Temple and Schur bounds for Fe₄ as a sulfide-bridged chain

Sites 1, 4 are Fe³⁺ (s = 5/2); sites 2, 3 are Fe²⁺ (s = 2). H = Σ J Sᵢ·Sⱼ over 3 bonds (model values, cm⁻¹):
J = 250 on 1–2
J = 220 on 3–4
J = 45 on 2–3
Bound E(S), the lowest energy of total spin S, and find the ground state's spin.

Bounds are rounded outwards (lower ones down, upper ones up), and the terms of Schur's sum are rounded up. Errors and differences come from the printed numbers.

With S(…) summing spins, H is H₀ = 250 S₁·S₂ + 220 S₃·S₄ plus V = 45 S₂·S₃. If S(1,2) and S(3,4) have spins a and b, H₀ has Kambe's levels ε = 125 a(a+1) + 110 b(b+1) − 3466.25. Also 45 S₂·S₃ ≥ −45×2×(2 + 1) = −270.

By Weyl, a sector's nth level is at least its nth ε − 270; ρ is this bound for n = 2. Its first Kambe state has ⟨H⟩ = η ≥ E, where each bond of V adds J × projection factors × the dot product of the groups it joins. V's squared elements w to other states follow from 6j symbols, and only nonzero ones are listed. Temple gives E ≥ η − Σw/(ρ − η) if η < ρ. The Schur complement gives E ≥ L if L < ρ and Σ w/(ε − 270 − L) ≤ η − L.

S = 0, 5 multiplets: (a, b) = (1/2, 1/2) at ε = −3290, (3/2, 3/2) at −2585, (5/2, 5/2) at −1410, (7/2, 7/2) at 235, …
  η = −3290 + 45×(−4/3)×(−4/3)×(−3/4) = −3350, and ρ = −2855.
  To (3/2, 3/2) at −2585: w = 45²×98/9 = 22050
  Temple: E ≥ −3350 − 22050/495 ≥ −3394.6.
  Schur: L = −3391.2 works, as 22050/536.2 ≤ 41.13 ≤ 41.2.

S = 1, 13 multiplets: (a, b) = (1/2, 1/2) at ε = −3290, (1/2, 3/2) at −2960, (3/2, 1/2) at −2915, (3/2, 3/2) at −2585, …
  η = −3290 + 45×(−4/3)×(−4/3)×(1/4) = −3270, and ρ = −3230.
  To (1/2, 3/2) at −2960: w = 45²×224/81 = 5600
  To (3/2, 1/2) at −2915: w = 45²×224/81 = 5600
  To (3/2, 3/2) at −2585: w = 45²×490/81 = 12250
  Temple: E ≥ −3270 − 23450/40 ≥ −3856.3, worse than Weyl's −3560.
  Schur: L = −3366.1 works, as 5600/136.1 + 5600/181.1 + 12250/511.1 ≤ 41.15 + 30.93 + 23.97 = 96.05 ≤ 96.1.

Diagonalization certifies −3378.229 ≤ E(0) ≤ −3378.228. Errors from that upper end, relative to η − E ≈ −3350 + 3378.228 = 28.228, with Schur and Ritz keeping the lowest Kambe states exactly:
  Weyl: ≥ −3560 (644%)
  Temple: ≥ −3394.6 (58%)
  1 state: ≥ −3391.2 (46%), ≤ −3350 (100%)
  2 states: ≥ −3378.271 (0.15%), ≤ −3377.91 (1.1%)
  3 states: ≥ −3378.230 (<0.01%), ≤ −3378.228 (<0.01%)
Second-order perturbation theory, −3350 − 22050/705 ≈ −3381.3, is too low by 11% of η − E.

For other spins Weyl gives E(2) ≥ −3230 from (1/2, 3/2), E(3) ≥ −2855 from (3/2, 3/2), E(4) ≥ −2305 from (3/2, 5/2), and no less for the rest. So S = 0 is lowest, by between −3366.1 + 3378.228 = 12.128 and −3270 + 3378.229 = 108.229 cm⁻¹.